Bounds on ground-state correlations in the ionic Hubbard model on the square lattice with flux π at n = 13/8

Spin-½ electrons move on an infinite two-dimensional lattice with sites A, B, C and D in each cell. Each cell's bonds, with the far end's cell offset in brackets, are A–B, A–C, C–D, B–A(1,0), D–C(1,0), C–A(0,1), with t = 1; B–D, D–B(0,1), with t = −1. Each site has four bonds.

  H = −Σ_bonds t T_ij + Σ_sites [U d_i + ε n_i],

with T_ij = Σ_σ (c†_iσ c_jσ + h.c.), n_i = n_i↑ + n_i↓ and d_i = n_i↑ n_i↓. Here U = 3; ε = 1 on A and D; ε = −1 on B and C. There are n = 13/8 electrons per site, or 13/2 per cell, and e is the ground-state energy per site. What can be proved about ⟨n(A00)⟩ and ⟨d(A00)⟩ and about other local means, in any ground state averaged over the translations and point symmetries of H? Sites are named by position, so B10 is site B of cell (1,0).

Bounds and proved ranges are rounded outwards (lower ends down, upper ends up). Percentages and ratios come from the printed numbers.

Averaging also over spin rotations changes none of the means bounded here. The state's expectation values (moments) have the given density, and obey four more kinds of constraint. Minimizing and maximizing a mean over all symmetric moments that do so is a semidefinite program, whose dual certifies the range. Symmetries may change signs of c, so within a type a hopping on a bond of opposite t counts with a minus sign.

Positivity: ⟨O†O⟩ ≥ 0 for every O on one bond, and for all linear combinations of the following. Operators are taken from windows: those of radius 0 to 3, counted in bonds, around the sites A00 B00 hold 2, 8, 18 and 32 sites. The largest supplies c_i; b_i. That of radius 1 supplies S_i; {n_i, n_i²}; c_i c_i; c†_i c_j; c_i c_j; ñ_i c_j; S_i c_j; c†_i c_j c_j; S_i S_j. Here a pair i, j is a bond; ñ_i = n_i − 1; b_iσ = (2n_i,−σ − 1)c_iσ; S is the spin. Adjoints and all spin components are included. These involve 802 moments and give e ≥ 0.9002.

Energy: a ground state lies below every trial state. Uncorrelated sites, filled at random so as to minimize just the on-site terms, have energy 1.5. A Hartree–Fock state (local spins up to 0.27, a net spin of 0.19 per site) gives e ≤ 0.9729. Separate strips holding 7/8 of the bonds, in matrix-product states of bond dimension 50, give e ≤ 1.0185. So the moments' energy is held below 0.9729.

Stationarity: ⟨[H, O]⟩ = 0 for every number-conserving O. A search among O of low degree gave 31 independent equations with no new moments, raising the bound to 0.9004. Examples follow. We write P_ij = c†_i↑ c†_i↓ c_j↓ c_j↑ + h.c., X_ij = Σ_σ (c†_iσ c_jσ + h.c.) n_i,−σ, Y_ij = Σ_σ (c†_iσ c_jσ + h.c.)(n_i,−σ − n_j,−σ)², S_ij = ½ c†_i σ c_j + h.c. (σ being the Pauli matrices) and R_kij = c†_k↑ c†_k↓ (c_i↓ c_j↑ + c_j↓ c_i↑) + h.c.
O = Σ_σ c†_iσ c_jσ − h.c., with i = B10, j = A10, gives after merging equivalent terms
  −2⟨n(A10)⟩ + 2⟨n(B10)⟩ − 2⟨T(A10,B10)⟩ − 3⟨X(A10,B10)⟩ + 3⟨X(B10,A10)⟩ − ⟨T(A10,A20)⟩ + ⟨T(B00,B10)⟩ = 0.
Without stationarity, the moments found at the lowest and highest ⟨n(A00)⟩ make it 0.87 and −0.92.
O = Σ_σ n_i,−σ c†_iσ c_jσ − h.c., with i = B10, j = A10, gives after merging equivalent terms
  4⟨d(B10)⟩ − ⟨n(A10) n(B10)⟩ + 4⟨S(A10)·S(B10)⟩ + 2⟨P(A10,B10)⟩ − 1.5⟨X(A10,B10)⟩ − 0.5⟨X(B10,A10)⟩ + 1.5⟨Y(A10,B10)⟩ + ⟨X(B00,B10)⟩ + ⟨n(B10) T(A10,D10)⟩ − 4⟨S(B10)·S(A10,D10)⟩ − 2⟨R(B10,A10,D10)⟩ − 0.5⟨n(B10) T(A10,A20)⟩ + 2⟨S(B10)·S(A10,A20)⟩ + ⟨R(B10,A10,A20)⟩ = 0.
Without stationarity, the moments found at the lowest and highest ⟨n(A00)⟩ make it 0.86 and −0.89.
O = Σ_σ n_i,−σ c†_iσ c_jσ − h.c., with i = A10, j = B10, gives after merging equivalent terms
  4⟨d(A10)⟩ − ⟨n(A10) n(B10)⟩ + 4⟨S(A10)·S(B10)⟩ + 2⟨P(A10,B10)⟩ + 3.5⟨X(A10,B10)⟩ − 1.5⟨X(B10,A10)⟩ + 1.5⟨Y(A10,B10)⟩ + ⟨X(A10,A20)⟩ − ⟨n(A10) T(B10,C10)⟩ + 4⟨S(A10)·S(B10,C10)⟩ + 2⟨R(A10,B10,C10)⟩ − 0.5⟨n(A10) T(B00,B10)⟩ + 2⟨S(A10)·S(B00,B10)⟩ + ⟨R(A10,B00,B10)⟩ = 0.
Without stationarity, the moments found at the lowest and highest ⟨n(A00)⟩ make it −0.85 and 0.87.

Stability: the state is a ground state of H − μN for some chemical potential μ, so ⟨O†[H − μN, O]⟩ ≥ 0. This is imposed for linear combinations of one-site operators from the window of radius 1. Since μ is unknown, they have to conserve N. For Hermitian O it is the sum rule ⟨[O, [H, O]]⟩ ≥ 0:
  O = d(A00) gives 4⟨X(A00,B00)⟩ ≥ 0;
  O = n(A00) gives 4⟨T(A00,B00)⟩ ≥ 0.

The table has the proved ranges as constraints are added, and then as some are weakened again.
constraints | ⟨n(A00)⟩ | ⟨d(A00)⟩ | seconds
single bonds and energy | 1.276 to 1.868 | 0.276 to 0.868 | <0.1
positivity and energy | 1.363 to 1.626 | 0.365 to 0.635 | 7
+ stationarity | 1.436 to 1.537 | 0.436 to 0.585 | 7
+ stability | 1.436 to 1.537 | 0.436 to 0.585 | 7
no energy ceiling | 1.359 to 1.846 | 0.375 to 0.888 | 7
no energy ceiling and no stability | 1.359 to 1.944 | 0.375 to 0.945 | 7
For ⟨n(A00)⟩, stationarity narrows the range by 62%. With no ceiling it is 4.8 times as wide, and there stability cuts 17% of the range. For ⟨d(A00)⟩, stationarity narrows the range by 45%. With no ceiling it is 3.4 times as wide, and there stability cuts 10% of the range.

With all constraints, the proved ranges are these, beside uncertified values.
mean | bonds apart | proved range | best trial state
⟨n(A00)⟩ | 0 | 1.436 to 1.537 | 1.467
⟨n(B00)⟩ | 0 | 1.713 to 1.814 | 1.783
⟨d(A00)⟩ | 0 | 0.436 to 0.585 | 0.467
⟨d(B00)⟩ | 0 | 0.716 to 0.826 | 0.783
⟨T(A00,B00)⟩ | 1 | 0.363 to 0.449 | 0.372
⟨T(B00,B10)⟩ | 2 | −0.335 to −0.086 | −0.108
⟨S(A00)·S(B00)⟩ | 1 | −0.058 to 0.032 | 0.020
⟨S(A00)·S(D00)⟩ | 2 | −0.307 to 0.250 | 0.071
⟨S(B00)·S(B10)⟩ | 2 | −0.121 to 0.117 | 0.011
⟨S(B00)·S(C00)⟩ | 2 | −0.098 to 0.088 | 0.012
⟨S(A00)·S(A10)⟩ | 2 | −0.345 to 0.250 | 0.068
⟨n(A00) n(B00)⟩ | 1 | 2.528 to 2.674 | 2.581
⟨n(B00) n(C00)⟩ | 2 | 2.886 to 3.336 | 3.180
⟨n(A00) n(A10)⟩ | 2 | 1.917 to 2.548 | 2.139
⟨n(A00) n(D00)⟩ | 2 | 1.945 to 2.502 | 2.151
⟨P(A00,B00)⟩ | 1 | −0.022 to 0.047 | 0.000

The sign of the spin correlation is left open for ⟨S(A00)·S(B00)⟩, ⟨S(A00)·S(D00)⟩, ⟨S(B00)·S(B10)⟩, ⟨S(B00)·S(C00)⟩ and ⟨S(A00)·S(A10)⟩. The ranges prove, for instance, ⟨n(B00)⟩ > ⟨n(A00)⟩, ⟨d(B00)⟩ > ⟨d(A00)⟩, ⟨n(B00) n(C00)⟩ > ⟨n(A00) n(A10)⟩ and ⟨n(B00) n(C00)⟩ > ⟨n(A00) n(D00)⟩. The energy itself is known to 14% of the 0.5271 gained over the uncorrelated sites: 0.9004 ≤ e ≤ 0.9729.